The double occupancy of H in GaH₂⁻ from energy bounds alone

GaH₂⁻ lies in the yz plane, with z pointing from Ga along the bisector of its two equal bonds. It has Ga–H = 1.73 Å and ∠HGaH = 92°. Ĥ is the Coulomb Hamiltonian of 6 electrons (28 more are frozen) in 6 orbitals: 8a₁² 4b₂² 9a₁² of Hartree–Fock (RHF) in aug-cc-pVDZ, and the 3 virtual combinations closest to the STO-3G space. Its rounded integrals define a finite-basis problem, not the continuum one. Energies are in mEh, with totals counted from E(RHF) = −1924.331 Eh. The Fock levels are 8a₁ −331 (59% on Ga), 4b₂ −168 (68% on H), 9a₁ −52 (82% on Ga), 4b₁ 346 (100% on Ga), 5b₂ 562 (69% on Ga) and 10a₁ 660 (59% on Ga). Percentages are uncertified weights of orbitals on sets of like atoms and, below, of vectors in excitations i → a of the RHF determinant (only the largest are listed).

ψ is the lowest of 56 ¹A₁ states (in C₂v), and A is the double occupancy of H, n↑n↓ in its atomic 1s orbital, averaged over the 2 such atoms. Operators are projected on these states. Atomic orbitals are the valence STO-3G functions, projected on the active orbitals and Löwdin-orthogonalized. Enclose ⟨A⟩ in ψ from the concavity of the lowest energy of Ĥ + λA, using a sharp floor under the second level and these trial states, found anew at each λ in fixed orbitals: configuration interaction truncated by excitation rank. Bounds are rounded outwards. Widths are taken from the printed bounds; other table entries, intermediate steps and diagnostics use unrounded values.

As exceptions, the worked example's bounds on ⟨A⟩, its δ, each λ* and ratios quoted in the text come from the printed numbers. The Ritz bound U is rounded up, and Temple's L down.

The RHF value is 0.409. A's spectrum lies between A₋ = 0 and A₊ = 1. With ψ as a trial state, the lowest ¹A₁ level of Ĥ + λ(A − 0.41) obeys E₀(λ) ≤ E₀(0) + λ(⟨A⟩ − 0.41). So ⟨A⟩ is enclosed by a Ritz bound U ≥ E₀(0) and Temple's L = E − σ²/(β − E) ≤ E₀(±λ), where E and σ are a trial state's mean energy and spread. β is the second level (at λ = 0, 92% 9a₁² → 4b₁²) rounded down, and is proved by an untimed Cholesky factorization after lifting the lowest state. λ is in mEh.

CISDT (36 functions) has U = −30.83. At λ = 100, L = −37.802 − 40.288²/(317 + 37.802) ≈ −42.38, so ⟨A⟩ ≥ 0.41 + (−42.38 + 30.83)/100 ≈ 0.29. At λ = −100, L = −27.368 − 28.662²/(351 + 27.368) ≈ −29.54, so ⟨A⟩ ≤ 0.41 + (−30.83 + 29.54)/100 ≈ 0.40.
λ | E | σ | β | L | ⟨A⟩
−500 | −51.69 | 9.81 | 368 | −51.93 | ≤ 0.46
−200 | −27.61 | 23.0 | 362 | −28.97 | ≤ 0.41
−100 | −27.37 | 28.7 | 351 | −29.54 | ≤ 0.40
−50 | −28.65 | 31.5 | 343 | −31.33 | ≤ 0.42
−20 | −29.85 | 33.3 | 339 | −32.86 | ≤ 0.52
0 | −30.83 | 34.4 | 335 | −34.08 | –
20 | −31.95 | 35.6 | 332 | −35.44 | ≥ 0.17
50 | −33.89 | 37.4 | 327 | −37.77 | ≥ 0.27
100 | −37.80 | 40.3 | 317 | −42.38 | ≥ 0.29
200 | −48.03 | 46.1 | 295 | −54.23 | ≥ 0.29
500 | −95.62 | 62.7 | 213 | −108.36 | ≥ 0.25

Summed over excited states, the uncertified curvature −E₀″(0) is χ = 2×0.217²/527 (56% 4b₂ → 5b₂) + 2×0.150²/650 (27% 8a₁ → 10a₁) + 2×0.149²/712 (53% 8a₁ → 10a₁) + 2×0.0764²/1169 (33% 8a₁ 4b₂ → 5b₂ 10a₁) + … ≈ 0.000354. If the uncertainty δ = U − L(0) = 3.25 and χ stayed constant, ±λ would give a width of 2δ/λ + χλ, which is least, 0.096, at λ* = √(6.50/0.000354) ≈ 140. Of the actual 0.11, rounding aside, about 52% comes from the errors of L, 35% from curvature and the rest from the error of U. Upper bounds E cannot replace L: doing so at λ = ±5 would claim [0.3566, 0.3583], and miss the true 0.3552.

For each trial space, trying round λ in a range set by λ*, the excitation gap and A's spread, and with the width in units of 0.0535, the distance from RHF's 0.4087 to the uncertified true 0.3552:
trial | dimension | ms each | δ | λ* | best λ tried | lower | upper | width
RHF | 1 | <0.1 | 88 | 710 | 200, −500 | A₋ | 0.61 | 11
CISD | 20 | 0.3 | 3.6 | 140 | ±100 | 0.28 | 0.41 | 2.4
CISDT | 36 | 0.4 | 3.2 | 140 | ±100 | 0.29 | 0.40 | 2.1
CISDTQ | 52 | 0.4 | 0.034 | 14 | ±10 | 0.349 | 0.361 | 0.22
CISDTQ5 | 55 | 0.4 | 0.028 | 13 | ±10 | 0.3504 | 0.3596 | 0.17

From CISDT to CISDTQ5, δ shrinks 110-fold and the width 12-fold. The RHF value, 0.40871, is first excluded by CISDT, and CISDTQ5 proves that correlation in this space lowers ⟨A⟩ by 0.0491 to 0.0584.

Varying Ga–H, with new orbitals, CISDTQ5 gives:
Ga–H | RHF value | β − U | δ | λ | lower | upper
1.50 Å | 0.363 | 354 | 0.018 | ±10 | 0.3157 | 0.3222
1.73 Å | 0.409 | 367 | 0.028 | ±10 | 0.3504 | 0.3596
2.00 Å | 0.474 | 364 | 0.039 | ±10 | 0.402 | 0.415
2.30 Å | 0.55 | 295 | 0.050 | ±10 | 0.465 | 0.482
2.80 Å | 0.662 | 213 | 0.038 | ±10 | 0.569 | 0.586

So ⟨A⟩ rises at each step from 1.50 Å to 2.80 Å.